Exactly solvable pieces for the spin-5/2 Heisenberg model on a bond-depleted triangular lattice, J = (1/2, 1/2, 1)

Spins 5/2 sit on an infinite triangular lattice with 4/9 of its bonds removed. Its 2D cell has three sites (A, B1, B2), and B1(1,0) is B1 shifted by (1,0) cells. Each cell's five bonds form three symmetry classes:
class 1, J₁ = 1/2: A–B1, A–B2 (making three-site paths)
class 2, J₂ = 1/2: A–B1(1,0), A–B2(0,−1) (making three-site paths)
class 3, J₃ = 1: B1–B2 (making dimers)
H = Σ J Sᵢ·Sⱼ counts each bond once, with ħ = 1. Bound the ground-state energy per site, e.

Decimal bounds are rounded outwards (lower ones down, upper ones up). Gaps and percentages come from the printed numbers.

Let cₖ be the mean of ⟨S·S⟩ over class k. The classes have 2/3, 2/3 and 1/3 bonds per site, so e = (1/3)c₁ + (1/3)c₂ + (1/3)c₃. An operator inequality on a small piece, averaged over its symmetry copies, constrains c₁, c₂ and c₃ in any state. Minimizing e under such constraints gives a lower bound. A piece's sites are numbered as listed, and a sum of spins shares its letter with its quantum number.

Single bonds allow −35/4 ≤ c₁, c₂, c₃ ≤ 25/4, so e ≥ −35/4, with the optimum c = (−35/4, −35/4, −35/4).

Stars.
(a) On the three-arm star {B1, A, B2, A(−1,0)}, K = S₂+S₃+S₄ and T = S₁+K give S₁·K = (1/2)T(T+1) − (1/2)K(K+1) − 35/8, with minimum −85/4 at (K, T) = (15/2, 5) (next −75/4 at (13/2, 4), then −65/4 at (11/2, 3)). Its bonds 1–2 (class 1), 1–4 (class 2) and 1–3 (class 3) give c₁ + c₂ + c₃ ≥ −85/4, which the last optimum's −105/4 violates.
By (a), e = (1/3)(c₁ + c₂ + c₃) ≥ −85/12, now at c = (−25/4, −15/2, −15/2).

Simplices.
(b) On the triangle {A, B1, B2}, T = S₁+S₂+S₃ gives S₁·S₂ + S₁·S₃ + S₂·S₃ = (1/2)T(T+1) − 105/8, with minimum −51/4 at T = 1/2 (next −45/4 at 3/2, then −35/4 at 5/2). Its bonds 1–2, 1–3 (class 1) and 2–3 (class 3) give 2c₁ + c₃ ≥ −51/4, which the last optimum's −20 violates.
The new optimum also rests on pieces of an earlier kind.
(c) On the two-arm star {A, B1(1,0), B2(0,−1)}, K = S₂+S₃ and T = S₁+K give S₁·K = (1/2)T(T+1) − (1/2)K(K+1) − 35/8, with minimum −15 at (K, T) = (5, 5/2) (next −25/2 at (4, 3/2), then −23/2 at (5, 7/2)). Its two bonds of class 2 give 2c₂ ≥ −15, which the last optimum's −15 just meets.
(d) The two-arm star {B1, B2, A(−1,0)} has the levels of (c). Its bonds 1–3 (class 2) and 1–2 (class 3) give c₂ + c₃ ≥ −15, which the last optimum's −15 just meets.
By (c), (d) and (b), e = (1/12)(2c₂) + (1/6)(c₂ + c₃) + (1/6)(2c₁ + c₃) ≥ −5/4 − 5/2 − 17/8 = −47/8, now at c = (−21/8, −15/2, −15/2).

Pieces with weighted inner bonds.
(e) On the 5-site piece {A, B1(1,0), B2(0,−1), B1, B2}, K = S₄+S₅, L = S₂+S₃+K and T = S₁+L give 2S₁·L + 5S₄·S₅ = T(T+1) − L(L+1) + (5/2)K(K+1) − 105/2, with minimum −295/4 at (K, L, T) = (0, 5, 5/2) and (1, 6, 7/2) (next −275/4). Its bonds 1–4, 1–5 (class 1), 1–2, 1–3 (class 2) and 4–5 (class 3), counted with their weights, give 4c₁ + 4c₂ + 5c₃ ≥ −295/4, which the last optimum's −78 violates.
(f) On the 5-site piece {A, B1(1,0), B2(0,−1), B1, B2}, K = S₄+S₅, L = S₂+S₃+K and T = S₁+L give 4S₁·L + 5S₄·S₅ = 2T(T+1) − 2L(L+1) + (5/2)K(K+1) − 245/4, with minimum −435/4 at (K, L, T) = (1, 6, 7/2) and (2, 7, 9/2) (next −415/4 at (0, 5, 5/2) and (3, 8, 11/2)). Its bonds 1–4, 1–5 (class 1), 1–2, 1–3 (class 2) and 4–5 (class 3), counted with their weights, give 8c₁ + 8c₂ + 5c₃ ≥ −435/4, which the last optimum's −237/2 violates.
By (e) and (f), e = (1/20)(4c₁ + 4c₂ + 5c₃) + (1/60)(8c₁ + 8c₂ + 5c₃) ≥ −59/16 − 29/16 = −11/2, now at c = (−7/4, −7, −31/4).

Trial states give upper bounds.
Point the spins in a plane, with A at 0°, B1 at 105°, B2 at 255°, and turn them by 75° and 75° per cell along the two axes. Then c₁ = (25/4)cos 105°, c₂ = (25/4)cos 180° and c₃ = (25/4)cos 150°, so e ≤ −4.4267.
Put B2 down and A and B1 up, reversing with each step along the first axis. Then 1 of 2, 2 of 2 and 1 of 1 bonds are antiparallel, so c = (0, −25/4, −25/4) and e ≤ −25/6 < −4.1666.
On each antiparallel bond, with i up and j down, now apply exp(−2iθ SˣᵢSʸⱼ), and write s = sin θ, u = cos θ. These gates commute, and a partner of spin S shortens a site's mean spin by u^(2S). Summing 2S over a site's partners gives m = 15 (A, B2) and 10 (B1). With g = uᵐ⁻¹, a gated bond's ⟨S·S⟩ is multiplied by gᵢgⱼ + s(gᵢ + gⱼ), and any other's by u^(2S) for each partner that its ends don't share:
  c₁ = (25/8)u¹⁵ − (25/8)u²⁸ − (25/4)su¹⁴
  c₂ = −(25/8)u²³ − (25/8)u²⁸ − (25/8)su⁹ − (75/8)su¹⁴
  c₃ = −(25/4)u²³ − (25/4)su⁹ − (25/4)su¹⁴
At s = 0.09, c ≈ (−0.3800, −6.7029, −6.7656) and e ≤ −4.6161.

Each row keeps the pieces above it, except in the last column. Gaps run from the exact fractions above to the −4.6161 of the gated state, relative to its magnitude.
pieces added | inequalities kept for these pieces (the strongest for each left side) | e ≥ | gap | e ≥ from these and single bonds
single bonds | 6 | −8.7500 | 90% | −8.7500
stars | 8 | −7.0834 | 53% | −7.0834
simplices | 1 | −5.8750 | 27% | −6.5000
pieces with weighted inner bonds | 48 | −5.5000 | 19% | −5.5000
The last column also rests on:
  for simplices, e = (1/3)c₂ + (1/6)c₃ + (1/6)(2c₁ + c₃) ≥ −35/12 − 35/24 − 17/8 = −13/2
Of the inequalities kept in all rows together, 51 aren't printed above, as no bound in the table needs them.

So −5.5000 ≤ e ≤ −4.6161. The gated state leaves slack 11.5904 in (e) and 18.2588 in (f). Multiplied by 1/20 and 1/60, that is 66% and 34% of the gap of 0.8839. With e ≤ −4.6161, the inequalities above force −6.036 ≤ c₁ ≤ 1.152; −7.500 ≤ c₂ ≤ −3.098; c₃ ≤ −0.678.

Varying J₂ alone also uses:
  4c₁ + 7c₃ ≥ −245/4, from weights 7 (2–3) and 2 (1–2, 1–3) on the triangle {A, B1, B2}
  8c₁ + 7c₃ ≥ −273/4, from weights 7 (2–3) and 4 (1–2, 1–3) on the triangle {A, B1, B2}
The bound is then a broken line:
J₂ | optimal c | e ≥
0 to 1/2 | (−7/4, −7, −31/4) | −19/6 − (14/3)J₂
1/2 to 11/16 | (−3/2, −29/4, −31/4) | −37/12 − (29/6)J₂
11/16 to 2 | (−45/32, −15/2, −15/2) | −95/32 − 5J₂